Bose–Hubbard model on the honeycomb lattice at fixed chemical potential: moment bootstrap

Each site of the infinite honeycomb lattice holds any number of bosons, n = b†b. A site has 3 neighbours.
H = −Σ_⟨ij⟩ (b_i†b_j + h.c.) + 15 Σ n_i(n_i − 1) − 15 Σ n_i.
Bound e, the lowest energy per site over all particle numbers.

Bounds and proved ranges are rounded outwards (lower ends down, upper ends up). Gaps come from the rounded bounds.

For a first lower bound, dropping (b_i − b_j)†(b_i − b_j) ≥ 0 from every bond leaves 15n(n − 1) − 18n on each site. For n = 0, 1, 2, … this convex function starts 0, −18, −6, 36, so e ≥ −18.

Trial states give the upper bounds −15 from mean-field theory, which has n = 1; −15.0997 from a product of clusters of 4 sites. A pair gas starts from n = 1 everywhere, with energy −15. Exciting a bond to the normalized first-order correction to its two sites costs Δ = 30, with matrix element τ = 2. Let ψ be the square root of a distribution that excites disjoint bonds with weight y² each, y = 0.065. As ψ ≥ 0 and no off-diagonal element of H is positive, other hops can be dropped, and a bond that is excited with probability w adds at most w(Δ − 2τ/y). The monomer–dimer recursion gives w ≥ 0.004137. With 3/2 bonds per site that adds at most −0.1957, so e ≤ −15.1957.

The bootstrap works with the moments of a large periodic lattice's ground state, which stays a ground state when averaged over the space group, complex conjugation and the global phase. Let 1 be a neighbour of site 0, and average over the choices. Then
e = −15⟨n⟩ + 15⟨b†²b²⟩ − 3⟨b₀†b₁⟩.
Minimizing this under constraints that the ground state obeys gives a lower bound. For any operators O, the matrix ⟨O†O′⟩ is positive (positivity), and ⟨[H, O]⟩ = 0 (stationarity). As no O can lower the energy, the matrix G(O, O′) = ½⟨O†[H, O′] + O′†[H, O]⟩ is positive too (stability). For example,
G(b, b) = 15⟨n⟩ − 30⟨b†²b²⟩ + 3⟨b₀†b₁⟩
G(b†, b†) = −15 + 45⟨n⟩ + 30⟨b†²b²⟩ − 3⟨b₀†b₁⟩
G(n, n) = 3⟨b₀†b₁⟩
G(b², b²) = −60⟨b†³b³⟩ + 6⟨b₀†²b₀b₁⟩
G(b†b², b†b²) = −15⟨b†²b²⟩ − 75⟨b†³b³⟩ − 30⟨b†⁴b⁴⟩ + 6⟨b₀†²b₀b₁⟩ + 3⟨b₀†³b₀²b₁⟩
G(b†², b†²) = 360⟨n⟩ + 360⟨b†²b²⟩ + 60⟨b†³b³⟩ − 12⟨b₀†b₁⟩ − 6⟨b₀†²b₀b₁⟩
G(b, b†b²) = −15⟨b†²b²⟩ − 30⟨b†³b³⟩ + 3⟨b₀†²b₀b₁⟩

The first rung is positivity for the operators 1, b₀², b₀³, and b, b† and n on site 0 and its 3 neighbours. Later rungs add stationarity and stability, which grow with the moments in use, and these groups of operators with their adjoints (not counting any that the first rung has):
hops (24 operators): b_i†b_j, n_j on bonds with an end within one step
far (30 operators): b within three steps
two-step (18 operators): b_i†b_k for two-step paths that contain site 0
cubics (104 operators): b_i, n_i b_i, n_i b_j, b_i†b_j² on the hops' bonds
pairs (37 operators): b_i², b_i b_j there
quartics (55 operators): b_i†²b_i², b_i†²b_i b_j, n_i n_j there
integers: ⟨O†(n₀ − m)(n₀ − m − 1)O′⟩ is positive, for m = 0…3 and O of degree 2 or less
Each dual certificate is checked in interval arithmetic. Its residual is controlled by a priori bounds ⟨b†ᵏbᵏ⟩ ≤ 1.6, 0.97, 0.16, 0.058, … for k = 1, 2, …, which follow from G(bᵏ, bᵏ) ≥ 0.

Each row keeps the earlier constraints. Where there was a choice, the first column shows the gap that each candidate would leave, and the best was taken. Gaps to −15.1957 are relative to the size of the best trial state's retained hopping energy, which is 0.382.
gap if added | added | moments | largest matrix | e ≥ | gap | seconds (other candidates excluded)
– | first rung | 7 | 5 | −18.1501 | 773% | 0.02
– | stationarity and stability | 11 | 5 | −18.1501 | 773% | 0.02
hops 45%, far 773%, two-step 468%, cubics 70%, pairs 773%, quartics 569%, integers 734% | hops | 111 | 29 | −15.3693 | 45% | 0.08
far 45%, two-step 15%, cubics 20%, pairs 42%, quartics 12%, integers 45% | quartics | 316 | 84 | −15.2417 | 12% | 0.5
far 12%, two-step 5.9%, cubics 3.1%, pairs 11%, integers 7.8% | cubics | 1182 | 84 | −15.2075 | 3.1% | 5
far 2.6%, two-step 2.0%, pairs 2.7%, integers 2.8% | two-step | 1360 | 102 | −15.2035 | 2.0% | 9
far 1.8%, pairs 2.0%, integers 1.9% | far | 1470 | 102 | −15.2024 | 1.8% | 11
pairs 1.8%, integers 1.6% | integers | 1560 | 102 | −15.2019 | 1.6% | 10
– | pairs | 1641 | 102 | −15.2018 | 1.6% | 10
The last rung has 117 stationarity equations. Its gap is 42% without stability, 3.7% without cubics, 2.6% without hops, 2.3% without two-step, 2.0% without quartics, 1.9% without far, 1.8% without integers and still 1.6% without stationarity or without pairs.

Some optimal moments of the first and last rungs follow. They are uncertified, and quantities at an optimum use their unrounded values. Extremizing a moment on the last rung, with the energy held below the best trial state's, proves a range for it. A dash marks a first-rung moment that isn't in e, or a range that wasn't calculated.
moment | first rung | last rung | proved range
⟨n⟩ | 1.10000 | 1.00002 | 0.99936 to 1.00021
⟨b†²b²⟩ | 0.1100 | 0.0138 | 0.0130 to 0.0143
⟨b₀†b₁⟩ | 1.1000 | 0.1363 | 0.1315 to 0.1390
⟨n₀n₁⟩ | – | 0.996 | –
⟨b†³b³⟩ | – | 0.0001 | –
At the last optimum, G(b, b†b²)² ≤ G(b, b) G(b†b², b†b²) reads 0.00190² ≤ 15.0 × 0.204. The bounds leave open whether the density is exactly 1. Maximizing e under the same constraints, with no trial state, gives e ≤ −15.1593. In all, −15.2018 ≤ e ≤ −15.1957. Fitted to the last rung's moments, the operator A ≈ b₀ + 41n₀b₀ − 2.37 Σ_j b_j − 0.37n₀ Σ_j b_j − 2.2 Σ_j n_j b_j has ⟨A†A⟩ = 0.068 before rounding, against 1.0 for its first term alone, so its square is a nearly tight constraint.

With stationarity, stability, hops, quartics and cubics added, at other chemical potentials:
coefficient of Σ n | e ≥ | trial state's e | ⟨n⟩
0 | −1.03 | −0.87 | 0.41 to 0.74
−15/2 | −7.740 | −7.695 | 0.984 to 1.002
−45/2 | −22.716 | −22.695 | 0.998 to 1.030
−30 | −32.48 | −31.93 | 1.30 to 1.82